Three-index conditions on a few orbitals: boron trichloride (BCl₃) with B–Cl1 at 2.5 Å, (10e, 9o)

The model geometry is planar D3h, with these bond lengths in Å: each B–Cl 1.74. From there B–Cl1 is set to 2.5 Å, the pieces moving rigidly. H is the Coulomb Hamiltonian of 10 electrons in the 9 natural orbitals of a ¹A₁ CASSCF/def2-SVP solution, with 23 inner orbitals (11 a₁, 1 a₂, 3 b₁, 8 b₂) kept full. This finite model is defined by its integrals in double precision, and its lower bounds say nothing about the continuum.

Orbitals (C2v labels; main atomic weights):
1 (a₂): nonbonding π; Cl2/Cl3 3p 100%
2 (b₁): π(B–Cl2, B–Cl3); Cl2/Cl3 3p 80%, B 2p 18%
3 (a₁): σ(B–Cl2, B–Cl3); Cl2/Cl3 3p 68%, B 2s 23%
4 (b₂): σ(B–Cl2, B–Cl3); Cl2/Cl3 3p 72%, B 2p 25%
5 (a₁): σ(B–Cl1); Cl1 3p 67%, B 2p 21%
6 (a₁): σ*(B–Cl1); B 2p 31%, Cl1 3p 31%, B 2s 27%
7 (b₁): π*(B–Cl2, B–Cl3); B 2p 71%, Cl2/Cl3 3p 17%, non-valence 11%
8 (a₁): σ*(B–Cl2, B–Cl3); Cl2/Cl3 3p 28%, B 2p 23%, B 2s 22%, non-valence 19%
9 (b₂): σ*(B–Cl2, B–Cl3); B 2p 42%, Cl2/Cl3 3p 25%, non-valence 25%

The determinant Φ with occupations |222220000⟩ lies at −1402.7555 hartree. E is H's lowest singlet eigenvalue, in millihartree (mEh) from there, and −E will be called the correlation energy. On which orbitals must T1 and T2′ be imposed to mend the DQG lower bound?

Energy bounds are rounded outwards (lower ones down, upper ones up). The gaps and percentages that follow come from the printed numbers.

⟨H⟩ is linear in the one- and two-electron density matrices (the moments), so its minimum under conditions that every state obeys is a lower bound, here certified in interval arithmetic. The minimizing moments are called the optimum. With annihilators a, occupations n = a†a and their total N, ⟨B†B⟩ ≥ 0 for any linear combination B of monomials aa (D), a†a† (Q) or a†a (G). For aaa (T1) or a†aa (T2), the three-electron terms cancel in ⟨B†B + BB†⟩ ≥ 0. T2′ is ⟨B†B + CC†⟩ ≥ 0, where C is of type a†aa and B adds single annihilators to it. The moments are spin-invariant, and obey the sum rules ⟨X(N − 10)⟩ = ⟨XS_z⟩ = 0 for X = 1 or a†a.

Full CI (1,380 ¹A₁ functions) gives a state Ψ with the leading weights |222220000⟩ 0.922, |222202000⟩ 0.041, |221120011⟩ 0.0052, |212120101⟩ 0.0039, |211220110⟩ 0.0035, |122120110⟩ 0.0029 and occupations 1.990, 1.985, 1.978, 1.976, 1.910, 0.092, 0.025, 0.023, 0.021. Ψ proves E ≤ −84.203 and is numerically exact, so a lower bound's gap to that is its own slack. DQG gives E ≥ −93.88 in 0.3 s, a gap of 9.677 mEh, or 11% of the correlation energy.

Restricted to k orbitals, T1 and T2′ are matrices with one row for each operator, or k(2k² − k + 1) spin-adapted rows. The DQG optimum, with (uncertified) occupations 1.985, 1.980, 1.974, 1.972, 1.906, 0.099, 0.030, 0.028, 0.025, violates them by over 10⁻⁵ on 4 of the 36 pairs, 41 of the 84 triples and 104 of the 126 quadruples of orbitals. An eigenvalue is the least value of a condition's mean square over B with coefficients of norm 1. Each line below adds the conditions on one of the most violated sets to DQG, or on all sets of a size at once, as separate matrices.
orbitals | rows | lowest eigenvalue | E ≥ | DQG gap closed
{3,9} | 14 | −0.0012 | −93.87 | 0.1%
{6,8} | 14 | −0.00096 | −93.86 | 0.2%
{3,5,8} | 48 | −0.0044 | −93.69 | 2.0%
{3,5,9} | 48 | −0.0033 | −93.80 | 0.8%
{3,6,8} | 48 | −0.0028 | −93.74 | 1.4%
{3,5,6,8} | 116 | −0.0089 | −92.88 | 10%
{3,5,7,8} | 116 | −0.0051 | −93.56 | 3.3%
{3,5,8,9} | 116 | −0.0049 | −93.61 | 2.8%
{1,3,5,8} | 116 | −0.0044 | −93.66 | 2.3%
all pairs | 504 | – | −93.85 | 0.3%
all triples | 4032 | – | −93.32 | 5.8%

Now grow the best of those quadruples, 3 [σ(B–Cl2, B–Cl3)], 5 [σ(B–Cl1)], 6 [σ*(B–Cl1)] and 8 [σ*(B–Cl2, B–Cl3)], by adding each time the orbital that exposes the lowest eigenvalue. The DQG optimum violates T1 on the set. For B = a₈↑a₆↑a₃↑ (braces are anticommutators), {B†, B} = n₃↑n₆↑n₈↑ + (1−n₃↑)(1−n₆↑)(1−n₈↑) = 1 − n₃↑ − n₆↑ − n₈↑ + n₃↑n₆↑ + n₃↑n₈↑ + n₆↑n₈↑ has the mean 0.0037 in Ψ, but −0.0020 in that optimum.
The DQG optimum violates T2′ on the set. Take B₁ = a†₅↓a₆↑a₃↑ and B₂ = a†₃↓a₆↑a₅↑.
rounded mean of | Ψ | DQG
{B₁†, B₁} = n₃↑(1−n₅↓)n₆↑ + (1−n₃↑)n₅↓(1−n₆↑) = n₅↓ − n₃↑n₅↓ + n₃↑n₆↑ − n₅↓n₆↑ | 0.0517 | 0.0485
{B₂†, B₂} = (1−n₃↓)n₅↑n₆↑ + n₃↓(1−n₅↑)(1−n₆↑) | 0.0010 | −0.0003
{B₁†, B₂} = −[n₆↑ + (1−n₆↑)]a†₃↑a†₃↓a₅↓a₅↑ = −a†₃↑a†₃↓a₅↓a₅↑ | −0.0020 | −0.0079
The last column's −0.0003 for B₂ is already impossible, and the cross term makes it worse. For B = B₁ + 4B₂, ⟨B†B + BB†⟩ = 0.0485 − 16×0.0003 − 8×0.0079 = −0.0195, against 0.0517 in Ψ. With 116 rows on {3,5,6,8} (0.4 s), E ≥ −92.88: 10% of the DQG gap is closed.

Adding orbital 1, 2, 4, 7 or 9 would expose an eigenvalue of −0.00089, −0.0017, −0.0024, −0.0019 or −0.00059, so 4 [σ(B–Cl2, B–Cl3)] is next. The previous optimum violates T1 on the enlarged set. Take B₁ = a₅↑a₄↓a₄↑, B₂ = a₈↓a₈↑a₅↑, B₃ = a₈↓a₆↑a₅↑ and B₄ = a₆↓a₆↑a₅↑.
rounded mean of | Ψ | optimum
{B₁†, B₁} = n₄↑n₄↓n₅↑ + (1−n₄↑)(1−n₄↓)(1−n₅↑) = 1 − n₄↑ − n₄↓ − n₅↑ + n₄↑n₄↓ + n₄↑n₅↑ + n₄↓n₅↑ | 0.936758 | 0.940141
{B₂†, B₂} = n₅↑n₈↑n₈↓ + (1−n₅↑)(1−n₈↑)(1−n₈↓) | 0.046546 | 0.050376
{B₃†, B₃} = n₅↑n₆↑n₈↓ + (1−n₅↑)(1−n₆↑)(1−n₈↓) | 0.001009 | 0.001456
{B₄†, B₄} = n₅↑n₆↑n₆↓ + (1−n₅↑)(1−n₆↑)(1−n₆↓) | 0.000574 | 0.000546
{B₁†, B₂} = [n₅↑ + (1−n₅↑)]a†₄↑a†₄↓a₈↓a₈↑ = a†₄↑a†₄↓a₈↓a₈↑ | −0.032414 | −0.025966
{B₁†, B₃} = [n₅↑ + (1−n₅↑)]a†₄↑a†₄↓a₈↓a₆↑ = a†₄↑a†₄↓a₈↓a₆↑ | −0.013943 | −0.023420
{B₁†, B₄} = [n₅↑ + (1−n₅↑)]a†₄↑a†₄↓a₆↓a₆↑ = a†₄↑a†₄↓a₆↓a₆↑ | −0.009179 | −0.018136
{B₂†, B₃} = [n₅↑n₈↓ − (1−n₅↑)(1−n₈↓)]a†₈↑a₆↑ = −(1 − n₅↑ − n₈↓)a†₈↑a₆↑ | 0.004543 | 0.004079
{B₂†, B₄} = [n₅↑ + (1−n₅↑)]a†₈↑a†₈↓a₆↓a₆↑ = a†₈↑a†₈↓a₆↓a₆↑ | 0.001233 | 0.001576
{B₃†, B₄} = [n₅↑n₆↑ − (1−n₅↑)(1−n₆↑)]a†₈↓a₆↓ = −(1 − n₅↑ − n₆↑)a†₈↓a₆↓ | 0.000277 | 0.000150
For B = B₁ − 2B₂ + 16B₃ + 29B₄, the last column gives ⟨B†B + BB†⟩ = 0.940141 + 4×0.050376 + 256×0.001456 + 841×0.000546 + 4×0.025966 − 32×0.023420 − 58×0.018136 − 64×0.004079 − 116×0.001576 + 928×0.000150 = −0.028569, against 0.838354 in Ψ.
The previous optimum violates T2′ on the enlarged set. Take B₁ = a†₈↓a₅↑a₄↓, B₂ = a†₄↑a₈↑a₅↑ and B₃ = a†₄↑a₆↑a₅↑.
rounded mean of | Ψ | optimum
{B₁†, B₁} = n₄↓n₅↑(1−n₈↓) + (1−n₄↓)(1−n₅↑)n₈↓ = n₈↓ + n₄↓n₅↑ − n₄↓n₈↓ − n₅↑n₈↓ | 0.93761 | 0.93722
{B₂†, B₂} = (1−n₄↑)n₅↑n₈↑ + n₄↑(1−n₅↑)(1−n₈↑) | 0.04697 | 0.04771
{B₃†, B₃} = (1−n₄↑)n₅↑n₆↑ + n₄↑(1−n₅↑)(1−n₆↑) | 0.00160 | 0.00103
{B₁†, B₂} = −[n₅↑ + (1−n₅↑)]a†₄↑a†₄↓a₈↓a₈↑ = −a†₄↑a†₄↓a₈↓a₈↑ | 0.03241 | 0.02597
{B₁†, B₃} = −[n₅↑ + (1−n₅↑)]a†₄↑a†₄↓a₈↓a₆↑ = −a†₄↑a†₄↓a₈↓a₆↑ | 0.01394 | 0.02342
{B₂†, B₃} = [(1−n₄↑)n₅↑ − n₄↑(1−n₅↑)]a†₈↑a₆↑ = −(n₄↑ − n₅↑)a†₈↑a₆↑ | 0.00538 | 0.00607
For B = B₁ + 4B₂ − 33B₃, the last column gives ⟨B†B + BB†⟩ = 0.93722 + 16×0.04771 + 1089×0.00103 + 8×0.02597 − 66×0.02342 − 264×0.00607 = −0.11819, against 1.35045 in Ψ. With 230 rows on {3,4,5,6,8} (0.5 s), E ≥ −92.64: 13% of the DQG gap is closed.

Adding orbital 1, 2, 7 or 9 would expose an eigenvalue of −0.0012, −0.0023, −0.0023 or −0.0050, so 9 [σ*(B–Cl2, B–Cl3)] is next. The previous optimum violates T1 on the enlarged set. Take B₁ = a₉↑a₆↑a₄↑ and B₂ = a₉↑a₈↑a₄↑.
rounded mean of | Ψ | optimum
{B₁†, B₁} = n₄↑n₆↑n₉↑ + (1−n₄↑)(1−n₆↑)(1−n₉↑) = 1 − n₄↑ − n₆↑ − n₉↑ + n₄↑n₆↑ + n₄↑n₉↑ + n₆↑n₉↑ | 0.0038 | 0.0014
{B₂†, B₂} = n₄↑n₈↑n₉↑ + (1−n₄↑)(1−n₈↑)(1−n₉↑) | 0.0009 | −0.0005
{B₁†, B₂} = [n₄↑n₉↑ − (1−n₄↑)(1−n₉↑)]a†₆↑a₈↑ = −(1 − n₄↑ − n₉↑)a†₆↑a₈↑ | −0.0016 | −0.0024
The last column's −0.0005 for B₂ is already impossible, and the cross term makes it worse. For B = B₁ + B₂, ⟨B†B + BB†⟩ = 0.0014 − 0.0005 − 2×0.0024 = −0.0039, against 0.0015 in Ψ.
The previous optimum violates T2′ on the enlarged set. Take B₁ = a†₃↓a₈↑a₄↑, B₂ = a†₃↓a₆↑a₄↑ and B₃ = a†₃↓a₉↑a₃↑.
rounded mean of | Ψ | optimum
{B₁†, B₁} = (1−n₃↓)n₄↑n₈↑ + n₃↓(1−n₄↑)(1−n₈↑) = n₃↓ − n₃↓n₄↑ − n₃↓n₈↑ + n₄↑n₈↑ | 0.0084 | 0.0106
{B₂†, B₂} = (1−n₃↓)n₄↑n₆↑ + n₃↓(1−n₄↑)(1−n₆↑) | 0.0084 | 0.0071
{B₃†, B₃} = n₃↑(1−n₃↓)n₉↑ + (1−n₃↑)n₃↓(1−n₉↑) | 0.0068 | 0.0046
{B₁†, B₂} = [(1−n₃↓)n₄↑ − n₃↓(1−n₄↑)]a†₈↑a₆↑ = −(n₃↓ − n₄↑)a†₈↑a₆↑ | −0.0009 | −0.0018
{B₁†, B₃} = [(1−n₃↓) + n₃↓]a†₄↑a†₈↑a₉↑a₃↑ = a†₄↑a†₈↑a₉↑a₃↑ | −0.0066 | −0.0071
{B₂†, B₃} = [(1−n₃↓) + n₃↓]a†₄↑a†₆↑a₉↑a₃↑ = a†₄↑a†₆↑a₉↑a₃↑ | −0.0020 | −0.0020
For B = B₁ + B₂ + 2B₃, the last column gives ⟨B†B + BB†⟩ = 0.0106 + 0.0071 + 4×0.0046 − 2×0.0018 − 4×0.0071 − 4×0.0020 = −0.0039, against 0.0078 in Ψ. With 402 rows on {3,4,5,6,8,9} (0.9 s), E ≥ −90.67: 33% of the DQG gap is closed.

Adding orbital 1, 2 or 7 would expose an eigenvalue of −0.0016, −0.0035 or −0.0020, so 2 [π(B–Cl2, B–Cl3)] is next. With 644 rows on {2,3,4,5,6,8,9} (1.4 s), E ≥ −90.10: 39% of the DQG gap is closed.

Adding orbital 1 or 7 would expose an eigenvalue of −0.0031 or −0.0054, so 7 [π*(B–Cl2, B–Cl3)] is next. With 968 rows on {2,3,4,5,6,7,8,9} (2.7 s), E ≥ −87.87: 62% of the DQG gap is closed.

Orbital 1 [nonbonding π] comes last. With 1,386 rows on {1,2,3,4,5,6,7,8,9} (5.4 s), E ≥ −84.529: 97% of the DQG gap is closed, and 0.326 mEh (0.39% of the correlation energy) is left.

Leaving one orbital out loses part of the full gain, from DQG to T1 and T2′ on all orbitals:
orbital | occupation in Ψ | E ≥ | share of the full gain lost
1 [nonbonding π] | 1.990 | −87.87 | 36%
2 [π(B–Cl2, B–Cl3)] | 1.985 | −88.82 | 46%
3 [σ(B–Cl2, B–Cl3)] | 1.978 | −90.63 | 65%
4 [σ(B–Cl2, B–Cl3)] | 1.976 | −89.41 | 52%
5 [σ(B–Cl1)] | 1.910 | −88.13 | 39%
6 [σ*(B–Cl1)] | 0.092 | −89.01 | 48%
7 [π*(B–Cl2, B–Cl3)] | 0.025 | −88.49 | 42%
8 [σ*(B–Cl2, B–Cl3)] | 0.023 | −90.23 | 61%
9 [σ*(B–Cl2, B–Cl3)] | 0.021 | −89.47 | 53%

So 8 of the 9 orbitals, with 70% of the rows, bring 64% of what all 9 gain.